A particle in a wavy disc with the harmonics 1, 3 and 6

A hard wall follows (1.5ρ cos t, ρ sin t), with ρ = 1 + 0.2 cos t + 0.05 cos 3t + 0.05 cos 6t. Bound the lowest eigenvalue λ of the continuum −∇² inside.

Bounds, including those on the sums u and v, are rounded outwards (lower ones down, upper ones up). Percentages come from the printed bounds.

The area is 1.53375π, so Faber–Krahn gives λ ≥ 3.770. In polar coordinates, these two sums solve −∇²ψ = k²ψ exactly, for k = 1.99 and 2.1:

u = J₀(1.99r) + 0.37 J₁(1.99r) cos θ + 0.67 J₂(1.99r) cos 2θ + 0.42 J₃(1.99r) cos 3θ − 0.78 J₄(1.99r) cos 4θ − 0.15 J₅(1.99r) cos 5θ + 11 J₆(1.99r) cos 6θ
v = J₀(2.1r) + 0.43 J₁(2.1r) cos θ + 0.57 J₂(2.1r) cos 2θ + 0.48 J₃(2.1r) cos 3θ − 1.1 J₄(2.1r) cos 4θ + 0.76 J₅(2.1r) cos 5θ + 4.3 J₆(2.1r) cos 6θ

Along the part of the wall that symmetry doesn't repeat, with each term rounded to three decimals and left out if that gives zero:

t | r, θ | u on the wall | v on the wall
0° | 1.950, 0.0° | −0.402 − 0.007 + 0.263 + 0.178 − 0.205 − 0.018 + 0.467 = 0.276 | −0.389 − 0.044 + 0.194 + 0.208 − 0.325 + 0.109 + 0.236 = −0.011
15° | 1.808, 10.1° | −0.392 + 0.035 + 0.280 + 0.144 − 0.130 − 0.009 + 0.157 = 0.085 | −0.403 + 0.006 + 0.219 + 0.173 − 0.209 + 0.053 + 0.080 = −0.081
30° | 1.563, 21.1° | −0.295 + 0.102 + 0.242 + 0.062 − 0.012 + 0.002 − 0.090 = 0.011 | −0.341 + 0.091 + 0.203 + 0.077 − 0.019 − 0.012 − 0.047 = −0.048
45° | 1.410, 33.7° | −0.187 + 0.126 + 0.123 − 0.022 + 0.059 + 0.005 − 0.081 = 0.023 | −0.247 + 0.126 + 0.106 − 0.028 + 0.098 − 0.030 − 0.042 = −0.017
60° | 1.260, 49.1° | −0.052 + 0.120 − 0.043 − 0.077 + 0.056 + 0.001 + 0.020 = 0.025 | −0.118 + 0.129 − 0.038 − 0.099 + 0.094 − 0.008 + 0.010 = −0.030
75° | 1.058, 68.1° | 0.163 + 0.078 − 0.182 − 0.056 − 0.001 − 0.001 + 0.012 = 0.013 | 0.098 + 0.089 − 0.164 − 0.073 − 0.002 + 0.008 + 0.006 = −0.038
90° | 0.950, 90.0° | 0.287 − 0.220 − 0.022 − 0.010 = 0.035 | 0.227 − 0.200 − 0.037 − 0.005 = −0.015
105° | 1.024, 111.9° | 0.202 − 0.079 − 0.175 + 0.052 − 0.001 + 0.001 + 0.010 = 0.010 | 0.138 − 0.090 − 0.158 + 0.067 − 0.002 − 0.007 + 0.005 = −0.047
120° | 1.146, 130.9° | 0.066 − 0.132 − 0.039 + 0.062 + 0.040 − 0.001 + 0.012 = 0.008 | −0.001 − 0.146 − 0.035 + 0.080 + 0.068 + 0.005 + 0.006 = −0.023
135° | 1.140, 146.3° | 0.073 − 0.168 + 0.105 + 0.014 + 0.029 − 0.002 − 0.025 = 0.026 | 0.006 − 0.187 + 0.094 + 0.018 + 0.049 + 0.012 − 0.013 = −0.021
150° | 1.081, 158.9° | 0.137 − 0.194 + 0.192 − 0.029 − 0.003 − 0.012 = 0.091 | 0.071 − 0.219 + 0.173 − 0.038 − 0.006 + 0.003 − 0.006 = −0.022
165° | 1.135, 169.9° | 0.078 − 0.199 + 0.256 − 0.063 − 0.031 + 0.001 + 0.013 = 0.055 | 0.011 − 0.222 + 0.229 − 0.081 − 0.053 − 0.008 + 0.007 = −0.117
180° | 1.200, 180.0° | 0.009 − 0.193 + 0.287 − 0.082 − 0.049 + 0.002 + 0.036 = 0.010 | −0.058 − 0.212 + 0.256 − 0.106 − 0.083 − 0.015 + 0.019 = −0.199

A fine grid with a bound on the second derivative proves u ≥ 0.0073 and v ≤ −0.010 on the whole wall. As v(0) = 1, a nodal domain of v lies inside, so λ ≤ 2.1² = 4.41. If u were negative somewhere inside, that nodal domain would have the level 1.99², and so by Faber–Krahn an area of at least 1.460π. For r ≤ 0.3, |Jₘ(x)| ≤ (x/2)ᵐ/m! gives u ≥ J₀(0.597) − 0.143 > 0. The remaining area 1.44375π is too small. So u is positive, and by Barta λ ≥ 1.99² = 3.9601. Linear programs for the coefficients, which must leave a margin for the gaps in the grid, give:

highest order | lower | upper | gap/upper | time
0 | 1.52 | none found | – | 0.1 s
1 | 2.21 | 6.41 | 66% | 0.3 s
2 | 3.55 | 4.59 | 23% | 0.3 s
4 | 3.76 | 4.50 | 16% | 0.5 s
7 | 4.09 | 4.23 | 3.3% | 0.8 s
11 | 4.118 | 4.204 | 2.0% | 1.3 s
17 | 4.136 | 4.187 | 1.2% | 1.9 s

The best lower bound, 4.136, beats Faber–Krahn by 9.7%.